One qubit and one mode with transverse coupling

With Pauli matrices X, Y, Z and an untruncated oscillator a, in units of a's quantum,
H = Z + a†a + 0.6X(a + a†).
Bound the ground energy E from below, by sums of squares and by constraints on the ground state's moments.

Bounds are rounded outwards (lower ones down, upper ones up). Gaps and percentages come from the printed numbers, unless stated otherwise.

H is real and commutes with Z(−1)^(a†a). A Ritz state with up to 8 quanta gives E ≤ −1.13078562, which is S ≈ 0.131 below the uncoupled level at −1.000. Dropping the square A†A with A = 0.6X + a leaves −0.36 + Z, so E ≥ −1.3600, a gap of 1.7 S.

Any other squares A†A may be dropped too, if what remains acts on the qubit alone. Letting A combine a, a† and qubit operators of the same symmetry gives −1.1398, closing 96% of that gap. Further terms in A, the best pair first:
Za and Za†: −1.13144, 99.7% closed.

Pruned and rounded, such a certificate is H = R + Σ Qᵢⱼvᵢ†vⱼ, with Q positive semidefinite and given by its lower triangle:
v = (X, iY, a, a†),
Q = [0.62; −0.5, 0.45; 0.41, −0.18, 0.91; 0.19, −0.18, 0, 0.09].
Expanding reproduces H's terms with oscillators, here up to adjoints:
Xa: 0.41 + 0.19 = 0.6
a†a: 0.91 + 0.09 = 1
iYa: 0.18 − 0.18 = 0
What remains is R = −1.16, so E ≥ −1.16. This short version closes 87% of the first gap.

Allowing every A that is linear in the oscillator is the same as minimizing ⟨H⟩ over moments of degree 2 with all ⟨A†A⟩ ≥ 0, and gives −1.13144. An eigenstate also has ⟨[H, O]⟩ = 0, which that optimum violates. For example, with shares from unrounded bounds:
[H, Xa] = −0.6 − Xa + 2iYa has the mean 0.0049. Imposed alone, it closes 1.7% of what is left.
[H, iYa] = −0.6Z + 2Xa − iYa − 1.2(Za² + Za†a) has the mean 0.0049. Imposed alone, it closes under 1% of what is left.
A ground state has ⟨O†[H, O]⟩ ≥ 0 as well, since O cannot lower its energy. One case limits the fourth moment:
O = a²: ⟨1.2Xa†²a + 2a†²a²⟩ ≤ 0.

In the table O runs over the products whose commutator fits the degree, and ⟨Oᵢ†[H, Oⱼ]⟩ is a positive matrix.
constraints | moments | lower bound | gap/S | time
degree 2: squares | 7 | −1.13144 | 0.0050 | 10 ms
and [H, O] | 7 | −1.13115 | 0.0028 | 20 ms
and O†[H, O] | 7 | −1.13115 | 0.0028 | 30 ms
degree 4: squares alone | 17 | −1.13144 | 0.0050 | 20 ms
and O†[H, O] for O = a² | 17 | −1.1307883 | 2.0e-5 | 20 ms
and [H, O] | 17 | −1.1307873 | 1.3e-5 | 20 ms
and O†[H, O] | 17 | −1.13078563 | 7.6e-8 | 30 ms
Squares of degree 4 alone gain nothing, as their quartic terms cannot cancel. The solver's residuals are bounded with the ground state's ‖aᵏψ‖ ≤ 0.6ᵏ, which follows from taking those powers for O. Maximizing ⟨H⟩ under the last row's constraints gives E ≤ −1.1307856 with no trial state.

With ⟨H⟩ held below the Ritz bound, the sixth row encloses these moments of the equal mixture of ground states:
moment | first row's optimum (uncertified) | proved
⟨Z⟩ | −0.908 | [−0.9093, −0.9092]
⟨Xa⟩ | −0.242 | [−0.2382, −0.2381]
⟨a²⟩ | 0.145 | [0.1428, 0.1429]
⟨a†a⟩ | 0.067 | [0.0642, 0.0643]